Temple and Schur bounds for Ni₃Fe as a centred triangle

Site 1 is Fe³⁺ (s = 5/2); sites 2, 3, 4 are Ni²⁺ (s = 1). H = Σ J Sᵢ·Sⱼ over 6 bonds (model values, cm⁻¹):
J = 11 on 1–2
J = 10 on 1–3, 1–4
J = −5 on 2–4
J = −4 on 2–3
J = −3 on 3–4
Bound E(S), the lowest energy of total spin S, and find the ground state's spin.

Bounds are rounded outwards (lower ones down, upper ones up), and the squared elements w and the terms of Schur's sum are rounded up. Errors and differences come from the printed numbers.

With S(…) summing spins, H is H₀ = −5 S₂·S₄ − 4 S(2,4)·S₃ + 10 S₁·S(2,3,4) plus V = S₁·S₂ + S₃·S₄. If S(2,4) and S(2,3,4) have spins a and b, H₀ has Kambe's levels ε = −0.5 a(a+1) − 7 b(b+1) + 5 S(S+1) − 29.75. Piece by piece,
  S₁·S₂ ≥ −1×(5/2 + 1) = −3.5
  S₃·S₄ ≥ −1×(1 + 1) = −2
So V ≥ −3.5 − 2 = −5.5.

By Weyl, a sector's nth level is at least its nth ε − 5.5; ρ is this bound for n = 2. Its first Kambe state has ⟨H⟩ = η ≥ E, where each bond of V adds J × projection factors × the dot product of the groups it joins. V's squared elements w to other states follow from 6j symbols, and only nonzero ones are listed. Temple gives E ≥ η − Σw/(ρ − η) if η < ρ. The Schur complement gives E ≥ L if L < ρ and Σ w/(ε − 5.5 − L) ≤ η − L.

S = 1/2, 3 multiplets: (a, b) = (2, 3) at ε = −113, (2, 2) at −71, (1, 2) at −69.
  η = −113 + 1×(1/3)×(−10) + 1×(1/2)×2 = −346/3, between −115.333334 and −115.333333, and ρ = −76.5.
  To (2, 2) at −71: w < 0.09723
  To (1, 2) at −69: w < 0.2917
  Temple: E ≥ −115.333334 − 0.38893/38.833333 ≥ −115.34335.
  Schur: L = −115.34298 works, as 0.09723/38.84298 + 0.2917/40.84298 ≤ 0.002504 + 0.007142 = 0.009646 ≤ 0.009646.

S = 3/2, 6 multiplets: (a, b) = (2, 3) at ε = −98, (2, 2) at −56, (1, 2) at −54, (2, 1) at −28, …
  η = −98 + 1×(1/3)×(−17/2) + 1×(1/2)×2 = −599/6, between −99.8333334 and −99.8333333, and ρ = −61.5.
  To (2, 2) at −56: w < 0.35556
  To (1, 2) at −54: w < 1.0667
  Temple: E ≥ −99.8333334 − 1.42226/38.3333333 ≥ −99.87044.
  Schur: L = −99.86903 works, as 0.35556/38.36903 + 1.0667/40.36903 ≤ 0.0092669 + 0.0264238 = 0.0356907 ≤ 0.0356966.

Diagonalization certifies −115.341852 ≤ E(1/2) ≤ −115.341851. Errors from that upper end, relative to η − E ≈ −115.333333 + 115.341851 = 0.008518, with Schur and Ritz keeping the lowest Kambe states exactly:
  Weyl: ≥ −118.5 (37076%)
  Temple: ≥ −115.34335 (18%)
  1 state: ≥ −115.34298 (13%), ≤ −115.333333 (100%)
  2 states: ≥ −115.34250 (7.6%), ≤ −115.33570 (72%)
Second-order perturbation theory, −115.333333 − 0.09723/42 − 0.2917/44 ≈ −115.34228, is too low by 5.0% of η − E.

For other spins Weyl gives E(5/2) ≥ −78.5 from (2, 3), E(7/2) ≥ −43.5 from (2, 3), E(9/2) ≥ 1.5 from (2, 3), and no less for the rest. So S = 1/2 is lowest, by between −99.86903 + 115.341851 = 15.472821 and −99.8333333 + 115.341852 = 15.5085187 cm⁻¹.